Two-electron density-matrix bounds for AlS at 4.1 Å, (9e, 8o)

The bond is stretched from 2.03 to 4.1 Å. H is the Coulomb Hamiltonian of 9 electrons in the 8 natural orbitals of a ²B₁ CASSCF/def2-SVP solution, with 10 inner orbitals (6 a₁, 2 b₁, 2 b₂) kept full. This finite model is defined by its integrals in double precision, and its lower bounds say nothing about the continuum.

Orbitals (C2v labels; main atomic weights):
1 (a₁): S 3sσ
2 (b₂): S 3pπ
3 (a₁): Al 3sσ
4 (a₁): σ; S 3p 63%, Al 3p 36%
5 (b₁): S 3pπ
6 (a₁): σ*; Al 3p 63%, S 3p 36%
7 (b₂), 8 (b₁): Al 3pπ

The determinant Φ with occupations |22221000⟩ and unpaired spins up lies at −639.1001 hartree. E is H's lowest doublet eigenvalue, in millihartree (mEh) from there, and −E will be called the correlation energy. How closely does each positivity condition bound E, and what does it forbid?

Energy bounds are rounded outwards (lower ones down, upper ones up). The gaps and percentages that follow come from the printed numbers, and are rounded down where marked ≥.

⟨H⟩ is linear in the one- and two-electron density matrices (the moments), so its minimum under conditions that every state obeys is a lower bound, here certified in interval arithmetic. The minimizing moments are called the optimum. With annihilators a, occupations n = a†a and their total N, ⟨B†B⟩ ≥ 0 for any linear combination B of monomials aa (D), a†a† (Q) or a†a (G). For aaa (T1) or a†aa (T2), the three-electron terms cancel in ⟨B†B + BB†⟩ ≥ 0. With S_z = S = 1/2, the sum rules are ⟨X(N↑ − 5)⟩ = ⟨X(N↓ − 4)⟩ = ⟨XS₊⟩ = 0 for X = 1 or a†a. They fix 10 ↑↑, 20 ↑↓ and 6 ↓↓ electron pairs, and 3, 12 and 6 hole pairs. The 876 distinct moments fill blocks of these sizes.
operators | A₁ | A₂ | B₁ | B₂
D, Q, ΔS_z = 0 | 24 | 8 | 16 | 16
D, Q, ΔS_z = ±1 | 8 | 4 | 8 | 8
G, ΔS_z = 0 | 48 | 16 | 32 | 32
G, ΔS_z = ±1 | 24 | 8 | 16 | 16
T1, ΔS_z = ±1/2 | 64 | 48 | 56 | 56
T1, ΔS_z = ±3/2 | 12 | 16 | 14 | 14
T2, ΔS_z = ±1/2 | 224 | 144 | 184 | 184
T2, ΔS_z = ±3/2 | 64 | 48 | 56 | 56

H couples Φ by V = 113 mEh to a function with occupations |22201200⟩ that lies Δ = 201 above it, so those two alone reach about Δ/2 − √(V² + Δ²/4) = −51. Full CI (588 ²B₁ functions) gives a state Ψ with the leading weights |22221000⟩ 0.698, |22201200⟩ 0.142, |22211100⟩ 0.104, |22021020⟩ 0.015, |22021002⟩ 0.015, |21211110⟩ 0.0050 and occupations 2.000, 1.991, 1.911, 1.579, 1.000, 0.420, 0.053, 0.045. Another doublet lies only about 1.7 mEh higher, so an optimum may resemble a mixture of states more than Ψ. Ψ proves E ≤ −84.744 and is numerically exact, so a lower bound's gap to that is its own slack. Among cheaper upper bounds, CISD (73 functions) gives −76.6, CISDT (240 functions) gives −79.9 and CISDTQ (462 functions) gives −84.690, with excitations counted by orbital occupations.

In the ladder, Pauli caps each spin orbital at one electron. An eigenvalue is the least value of a condition's mean square over B with coefficients of norm 1, and the last column has those below −10⁻⁵ of the next two conditions, at each optimum.
conditions | E ≥ | gap | gap over −E | seconds | eigenvalues
D | −5068 | 4983.256 | 5880% | 0.3 | Q −3.5, G −16
D+Pauli | −3274 | 3189.256 | 3763% | 0.3 | Q −1.0, G −6.6
DQ | −1041 | 956.256 | 1128% | 0.4 | G −2.5, T1 −0.50
DG | −122.9 | 38.156 | 45% | 0.5 | Q −0.18, T1 −0.16
DQG | −95.55 | 10.806 | 13% | 0.6 | T1 −0.028, T2 −0.050
DQG+T1 | −92.51 | 7.766 | 9.2% | 1.0 | T2 −0.022
DQG+T2 | −86.185 | 1.441 | 1.7% | 7.1 | T1 −0.0087
DQG+T1+T2 | −85.719 | 0.975 | 1.2% | 8.2 | –

D alone lets orbital 1 [S 3sσ] hold 4.44 electrons, and Pauli closes 36% of the D gap.

The D+Pauli optimum violates Q, for example on orbitals 1 [S 3sσ] and 5 [S 3pπ]. For B = a†₁↑a†₅↑, B†B = (1−n₁↑)(1−n₅↑) = 1 − n₁↑ − n₅↑ + n₁↑n₅↑ has the rounded mean 0.000 in Ψ, but −0.997 in that optimum. In all, Q closes 70% of the D+Pauli gap. Imposing this inequality alone gives E ≥ −3235, or 1.7% of the gain from Q. All of Q on these 2 orbitals gives E ≥ −2996, or 12% of that gain.

The DQ optimum violates G, for example on orbitals 5 [S 3pπ] and 8 [Al 3pπ]. For B = a†₅↓a₈↓, B†B = (1−n₅↓)n₈↓ = n₈↓ − n₅↓n₈↓ has the mean 0.021 in Ψ, but −0.994 in that optimum. In all, G closes 99% of the DQ gap. Imposing this inequality alone gives E ≥ −1034, or 0.7% of the gain from G. All of G on these 2 orbitals gives E ≥ −1031, or 1.1% of that gain.

The DG optimum violates Q, for example on orbitals 2 [S 3pπ], 4 [σ] and 6 [σ*]. Take B₁ = a†₄↓a†₆↑ and B₂ = a†₂↑a†₂↓.
rounded mean of | Ψ | DG
B₁†B₁ = (1−n₄↓)(1−n₆↑) = 1 − n₄↓ − n₆↑ + n₄↓n₆↑ | 0.026 | 0.059
B₂†B₂ = (1−n₂↑)(1−n₂↓) = 1 − n₂↑ − n₂↓ + n₂↑n₂↓ | 0.000 | −0.017
B₁†B₂ = a₆↑a₄↓a†₂↑a†₂↓ = a†₂↑a†₂↓a₆↑a₄↓ | 0.001 | 0.090
The last column's −0.017 for B₂ is already impossible, and the cross term makes it worse. For B = B₁ − B₂, ⟨B†B⟩ = 0.059 − 0.017 − 2×0.090 = −0.138, against 0.024 in Ψ. In all, Q closes 72% of the DG gap. Imposing this 2×2 block alone gives E ≥ −122.7, or 0.7% of the gain from Q. All of Q on these 3 orbitals gives E ≥ −121.7, or 4.4% of that gain.

The DQG optimum violates T1, for example on orbitals 3 [Al 3sσ], 6 [σ*] and 8 [Al 3pπ]. For B = a₈↓a₆↑a₃↓ (braces are anticommutators), {B†, B} = n₃↓n₆↑n₈↓ + (1−n₃↓)(1−n₆↑)(1−n₈↓) = 1 − n₃↓ − n₆↑ − n₈↓ + n₃↓n₆↑ + n₃↓n₈↓ + n₆↑n₈↓ has the mean 0.016 in Ψ, but −0.010 in that optimum. In all, T1 closes 28% of the DQG gap. Imposing this inequality alone gives E ≥ −95.49, or 2.0% of the gain from T1. All of T1 on these 3 orbitals gives E ≥ −95.38, or 5.6% of that gain.

The DQG optimum violates T2, for example on orbitals 3 [Al 3sσ], 4 [σ] and 6 [σ*]. Take B₁ = n₃↑a₆↑, B₂ = n₃↓a₆↑ and B₃ = a†₃↓a₄↓a₃↑.
rounded mean of | Ψ | DQG
{B₁†, B₁} = n₃↑n₆↑ + n₃↑(1−n₆↑) = n₃↑ | 0.955 | 0.929
{B₂†, B₂} = n₃↓n₆↑ + n₃↓(1−n₆↑) | 0.956 | 0.927
{B₃†, B₃} = n₃↑(1−n₃↓)n₄↓ + (1−n₃↑)n₃↓(1−n₄↓) | 0.004 | −0.004
{B₁†, B₂} = n₃↑n₃↓n₆↑ + n₃↑n₃↓(1−n₆↑) = n₃↑n₃↓ | 0.953 | 0.924
{B₁†, B₃} = −a†₃↓a₄↓a₃↑a†₃↑a†₆↑a₃↑ = a†₃↓a†₆↑a₄↓a₃↑ | −0.001 | −0.017
{B₂†, B₃} = −a†₃↓a†₆↑a₃↓a†₃↓a₄↓a₃↑ = −a†₃↓a†₆↑a₄↓a₃↑ | 0.001 | 0.017
The last column's −0.004 for B₃ is already impossible, and the cross terms make it worse. For B = B₁ − B₂ + B₃, ⟨B†B + BB†⟩ = 0.929 + 0.927 − 0.004 − 2×0.924 − 2×0.017 − 2×0.017 = −0.064, against 0.005 in Ψ. In all, T2 closes 87% of the DQG gap. Imposing this 3×3 block alone gives E ≥ −95.00, or 5.9% of the gain from T2. All of T2 on these 3 orbitals gives E ≥ −93.49, or 22% of that gain.

The DQG+T1 optimum violates T2, for example on orbitals 2 [S 3pπ] and 7, 8 [Al 3pπ]. Take B₁ = a†₇↑a₈↓a₂↓ and B₂ = a†₈↑a₇↓a₂↓.
rounded mean of | Ψ | DQG+T1
{B₁†, B₁} = n₂↓(1−n₇↑)n₈↓ + (1−n₂↓)n₇↑(1−n₈↓) = n₇↑ − n₂↓n₇↑ + n₂↓n₈↓ − n₇↑n₈↓ | 0.023 | 0.034
{B₂†, B₂} = n₂↓n₇↓(1−n₈↑) + (1−n₂↓)(1−n₇↓)n₈↑ | 0.022 | 0.013
{B₁†, B₂} = −[n₂↓ + (1−n₂↓)]a†₈↑a†₈↓a₇↓a₇↑ = −a†₈↑a†₈↓a₇↓a₇↑ | −0.022 | −0.029
In the last column the cross term's size exceeds the Cauchy–Schwarz limit √(0.034×0.013) = 0.021. For B = B₁ + B₂, ⟨B†B + BB†⟩ = 0.034 + 0.013 − 2×0.029 = −0.011, against 0.001 in Ψ. In all, T2 closes 87% of the DQG+T1 gap. Imposing this 2×2 block alone gives E ≥ −92.48, or 0.4% of the gain from T2. All of T2 on these 3 orbitals gives E ≥ −92.47, or 0.6% of that gain.

The optima's moments, here and above, are uncertified. In this selection, n with no arrow counts both spins, and S is an orbital's spin.
rounded mean of | Ψ | DQG+T1+T2 | DQG+T1 | DQG | DQ
n₁ | 2.000 | 2.000 | 1.999 | 1.999 | 1.501
n₂ | 1.991 | 1.921 | 1.865 | 1.889 | 1.002
n₃ | 1.911 | 1.899 | 1.863 | 1.856 | 1.224
n₄ | 1.579 | 1.550 | 1.579 | 1.578 | 1.101
n₅ | 1.000 | 1.046 | 1.085 | 1.081 | 1.000
n₆ | 0.420 | 0.438 | 0.415 | 0.407 | 1.172
n₇ | 0.053 | 0.079 | 0.106 | 0.113 | 1.000
n₈ | 0.045 | 0.068 | 0.087 | 0.077 | 1.000
a†₆↑a†₆↓a₄↓a₄↑ | −0.327 | −0.278 | −0.255 | −0.271 | −0.189
a†₈↑a†₈↓a₃↓a₃↑ | −0.140 | −0.140 | −0.159 | −0.164 | 0.003
a†₇↑a†₇↓a₃↓a₃↑ | −0.139 | −0.138 | −0.158 | −0.165 | 0.007
S₅·S₆ | −0.059 | −0.055 | −0.023 | −0.020 | −0.036
S₄·S₅ | −0.050 | −0.041 | −0.053 | −0.050 | −0.018

So −85.719 ≤ E ≤ −84.744. CISD provably holds at least 76.6/95.55 ≥ 80.1% of the correlation energy by DQG, and 76.6/85.719 ≥ 89.3% by DQG+T1+T2.